Casimir bounds for Mn₁₅ as a 15-site fragment of the triangular lattice

All 15 sites are Mn²⁺ (s = 5/2). H = Σ J Sᵢ·Sⱼ over 24 bonds (model values, cm⁻¹):
J = 4 on 1–2, 1–5, 1–6, 2–3, 2–6, 3–4, 3–7, 4–7, 4–8, 5–6, 5–9, 6–9, 7–8, 7–10, 8–10, 9–11, 10–13, 11–12, 11–14, 12–13, 12–14, 12–15, 13–15, 14–15
Bound E₀, the lowest of its 4.7×10¹¹ energies, by splitting H into solvable pieces.

Bounds, including those in the coupled state's steps, are rounded outwards (lower ones down, upper ones up). Gaps, the slack and its shares come from the printed numbers.

If H is a sum of pieces, E₀ is at least the sum of their lowest eigenvalues. S(A) sums the spins on the sites A, so S(A)² = Σ s(s+1) + 2Σ Sᵢ·Sⱼ. Two such spins of sizes a and b, coupled to c (written a ⊗ b → c), have S(A)·S(B) = [c(c+1) − a(a+1) − b(b+1)]/2. Images are under the 6 symmetries generated by (1 4)(2 3)(5 8)(6 7)(9 10)(11 13)(14 15) and (1 5)(2 9)(3 11)(4 14)(7 12)(8 15)(10 13).

Minimizing each bond, E₀ ≥ −24×4×(5/2)×(5/2 + 1) = −840. That would need S₆·S(1,2,5,9) = −4×8.75 = −35, below its minimum −27.5.

A star is a site with some of its neighbours. A linear program shares the couplings among stars:
  2 S₆·S(1,2,5,9) ≥ −2×(5/2)×(10 + 1) = −55; likewise S₇·S(3,4,8,10) and S₁₂·S(11,13,14,15)
  2 S₁·S(2,5,6) ≥ −2×(5/2)×(15/2 + 1) = −42.5 [6 images]
  2 S₂·S(1,3,6) ≥ −2×(5/2)×(15/2 + 1) = −42.5 [6 images]
Pairs in several pieces get their full J: 2×2 = 4 on 1–2, 1–5, 1–6, 2–3, 2–6 (and pairs equivalent by symmetry). So E₀ ≥ −3×55 − 6×42.5 − 6×42.5 = −675. No weights do better: ⟨Sᵢ·Sⱼ⟩ = −6.25 on 1–2, 2–6, 3–4, 3–7, 5–9, 6–9, 7–10, 8–10, 11–12, 11–14, 12–13, 13–15; −7.5 on 1–5, 1–6, 4–7, 4–8, 5–6, 7–8, 12–14, 12–15, 14–15; −8.75 on 2–3, 9–11, 10–13 obeys all such inequalities at this energy. But it makes S(1,5,6)² = 26.25 + 2×(−3×7.5) = −18.75, below its minimum 0.75.

Adding triangles:
  2 S(1,2,6)² ≥ 2×(1/2)×(3/2) = 1.5; likewise S(3,4,7)², S(5,6,9)², S(7,8,10)², S(11,12,14)² and S(12,13,15)²
  4 S₁·S₅ ≥ −4×(5/2)×(5/2 + 1) = −35; likewise S₄·S₈ and S₁₄·S₁₅
  4 S₂·S₃ ≥ −4×(5/2)×(5/2 + 1) = −35; likewise S₉·S₁₁ and S₁₀·S₁₃
Subtract the squares' s(s+1) terms, 36×8.75 = 315. So E₀ ≥ 6×1.5 − 3×35 − 3×35 − 315 = −516. Bicliques such as S(1,6)·S(2,5) gain nothing.

S(A)², S(B)² and S(A)·S(B) commute, so mixed pieces are solvable too, bonded or not:
  (8/25) S₁·S(2,5,6) + (9/100) S(2,5,6)² is least at 5/2 ⊗ 7/2 → 1: (8/25)×(−45/4) + (9/100)×(63/4) = −873/400 [6 images]
  (247/100) S₂·S(1,3,6) + (19/40) S(1,3,6)² is least at 5/2 ⊗ 13/2 → 4: (247/100)×(−75/4) + (19/40)×(195/4) = −741/32 [6 images]
  −(81/100) S₂·S(3,4,7) + (27/40) S(3,4,7)² is least at 5/2 ⊗ 3/2 → 4: −(81/100)×(15/4) + (27/40)×(15/4) = −81/160 [6 images]
  −(7/50) S₁·S(2,3) + (17/100) S(2,3)² is least at 5/2 ⊗ 1 → 7/2: −(7/50)×(5/2) + (17/100)×2 = −1/100 [6 images]
  (6/5) S₆·S(1,5) + (42/25) S(1,5)² is least at 5/2 ⊗ 1 → 3/2: (6/5)×(−7/2) + (42/25)×2 = −21/25 [3 images]
  −(9/50) S₁·S₉ ≥ −(9/50)×(5/2)×(5/2) = −9/8; likewise S₂·S₅, S₃·S₈, S₄·S₁₀, S₁₁·S₁₅ and S₁₃·S₁₄
  −(7/50) S₂·S₇ ≥ −(7/50)×(5/2)×(5/2) = −7/8; likewise S₃·S₆, S₆·S₁₁, S₇·S₁₃, S₉·S₁₂ and S₁₀·S₁₂
Pairs in several pieces get their full J: 247/100 + 27/20 + 8/25 − 7/50 = 4 on 1–2; 19/20 − 7/50 − 81/100 = 0 on 1–3, 2–7; 84/25 + 2×8/25 = 4 on 1–5; 27/20 + 6/5 + 19/20 + 8/25 + 9/50 = 4 on 1–6; 9/50 − 9/50 = 0 on 1–9; 2×247/100 + 2×17/50 − 2×81/100 = 4 on 2–3; 247/100 + 27/20 + 9/50 = 4 on 2–6 (and pairs equivalent by symmetry). Subtract the squares' s(s+1) terms, (861/25)×(35/4) = 6027/20. So E₀ ≥ −6×873/400 − 6×741/32 − 6×81/160 − 6×1/100 − 3×21/25 − 6×9/8 − 6×7/8 − 6027/20 = −471.

Any state's mean energy bounds E₀ from above. A collinear state with 2, 4, 5, 9, 10, 12, 14 down frustrates 1–6, 3–7, 5–9, 7–8, 12–14, 13–15 and gives −18×25 + 6×25 = −300. In a coupled state Sᵢ acts as gᵢS(A) (projection theorem), with g = 1 at first. Joining A to B adds the energy K times the product S(A)·S(B), where K = Σ J gᵢgⱼ over the bonds between them:
  Align S(2,5) to 5: g = 1/2.
  Align S(3,8) to 5: g = 1/2.
  S(2,5) with S₆, 5 ⊗ 5/2 → 11/2: product (35.75 − 30 − 8.75)/2 = −1.5, K = 2×4×(1/2) = 4, energy −6; g scales by (30 − 1.5)/35.75 = 114/143 and 29/143.
  S₁ with S(2,5,6), 5/2 ⊗ 11/2 → 3: product (12 − 8.75 − 35.75)/2 = −16.25, K = 2×4×(57/143) + 4×(29/143) = 4, energy −65; g scales by (8.75 − 16.25)/12 = −5/8 and 13/8.
  S(1,2,5,6) with S₁₁, 3 ⊗ 5/2 → 11/2: product (35.75 − 12 − 8.75)/2 = 7.5, K = 0, energy 0; g scales by (12 + 7.5)/35.75 = 6/11 and 5/11.
  S(1,2,5,6,11) with S₉, 11/2 ⊗ 5/2 → 3: product (12 − 35.75 − 8.75)/2 = −16.25, K = 4×(171/484) + 4×(87/484) + 4×(5/11) = 478/121, energy < −64.1942; g scales by (35.75 − 16.25)/12 = 13/8 and −5/8.
  S(1,2,5,6,9,11) with S₁₅, 3 ⊗ 5/2 → 11/2: product (35.75 − 12 − 8.75)/2 = 7.5, K = 0, energy 0; g scales by (12 + 7.5)/35.75 = 6/11 and 5/11.
  S(1,2,5,6,9,11,15) with S₁₂, 11/2 ⊗ 5/2 → 5: product (30 − 35.75 − 8.75)/2 = −7.25, K = 4×(195/484) + 4×(5/11) = 415/121, energy < −24.8657; g scales by (35.75 − 7.25)/30 = 19/20 and 1/20.
  S(3,8) with S₇, 5 ⊗ 5/2 → 9/2: product (24.75 − 30 − 8.75)/2 = −7, K = 2×4×(1/2) = 4, energy −28; g scales by (30 − 7)/24.75 = 92/99 and 7/99.
  S(1,2,5,6,9,11,12,15) with S₁₄, 5 ⊗ 5/2 → 5/2: product (8.75 − 30 − 8.75)/2 = −15, K = 4×(741/1936) + 4×(1/20) + 4×(19/44) = 8369/2420, energy < −51.8739; g scales by (30 − 15)/8.75 = 12/7 and −5/7.
  S(1,2,5,6,9,11,12,14,15) with S₁₀, 5/2 ⊗ 5/2 → 5: product (30 − 8.75 − 8.75)/2 = 6.25, K = 0, energy 0; g scales by 1/2 and 1/2.
  S(1,2,5,6,9,10,11,12,14,15) with S₁₃, 5 ⊗ 5/2 → 5/2: product (8.75 − 30 − 8.75)/2 = −15, K = 4×(1/2) + 4×(3/70) + 4×(57/154) = 1406/385, energy −4218/77; g scales by (30 − 15)/8.75 = 12/7 and −5/7.
  S(1,2,5,6,9…15) with S₄, 5/2 ⊗ 5/2 → 5: product (30 − 8.75 − 8.75)/2 = 6.25, K = 0, energy 0; g scales by 1/2 and 1/2.
  S(1,2,4,5,6,9…15) with S(3,7,8), 5 ⊗ 9/2 → 1/2: product (0.75 − 30 − 24.75)/2 = −27, K = 4×(1140399/5217520)×(46/99) + 2×4×(46/99)×(1/2) + 4×(7/99)×(1/2) + 4×(7/99)×(3/7) + 4×(3/7)×(46/99) > 3.323982, energy < −89.7475.
So E₀ ≤ −6 − 65 − 64.1942 − 24.8657 − 28 − 51.8739 − 4218/77 − 89.7475 < −384.46, with S = 1/2.

method | certified E₀ | relative gap to −424.84
24 bonds | ≥ −840.00 | 97.7%
+ 81 stars | ≥ −675.00 | 59%
+ 9 triangles | ≥ −516.00 | 21%
+ 6 bicliques | ≥ −516.00 | 21%
39 pieces as above | ≥ −471.00 | 11%
best mixed pieces found on pairs, ≤ 6 connected sites, stars or bicliques (0.3 s) | ≥ −469.09 | 10%
SDP, ⟨O†O⟩ ≥ 0 for O linear in the spins (21 moments, <0.1 s) | ≥ −510.78 | 20%
SDP, O quadratic (987 moments, 2 s) | ≥ −433.00 | 1.9%
collinear | ≤ −300.00 | 29%
coupled | ≤ −384.46 | 9.5%
matrix-product state (80 multiplets kept, S = 1/2, 4 s) | ≤ −424.84 | 0

Uncertified ⟨Sᵢ·Sⱼ⟩, averaged over images, in the matrix-product state (coupled state in brackets): −4.63 (−5.86) on 1–2, −7.28 (−6.41) on 1–5, −1.11 (−2.09) on 1–6, −6.91 (−5.88) on 2–3, −4.86 (−1.93) on 2–6. The last split's slack, −424.84 + 471 = 46.16, divides among its pieces by how far their means in that state (from unrounded correlations) exceed their minima:
piece | mean | minimum | share with images
−0.81 S₂·S(3,4,7) + 0.675 S(3,4,7)² | 3.1 | −81/160 | 47%
1.2 S₆·S(1,5) + 1.68 S(1,5)² | 2.26 | −0.84 | 20%
2.47 S₂·S(1,3,6) + 0.475 S(1,3,6)² | −22.17 | −741/32 | 13%
−0.14 S₁·S(2,3) + 0.17 S(2,3)² | 0.77 | −0.01 | 10%
−0.14 S₂·S₇ | −0.51 | −0.875 | 5%
−0.18 S₁·S₉ | −0.88 | −1.125 | 3%
0.32 S₁·S(2,5,6) + 0.09 S(2,5,6)² | −2.00 | −2.1825 | 2%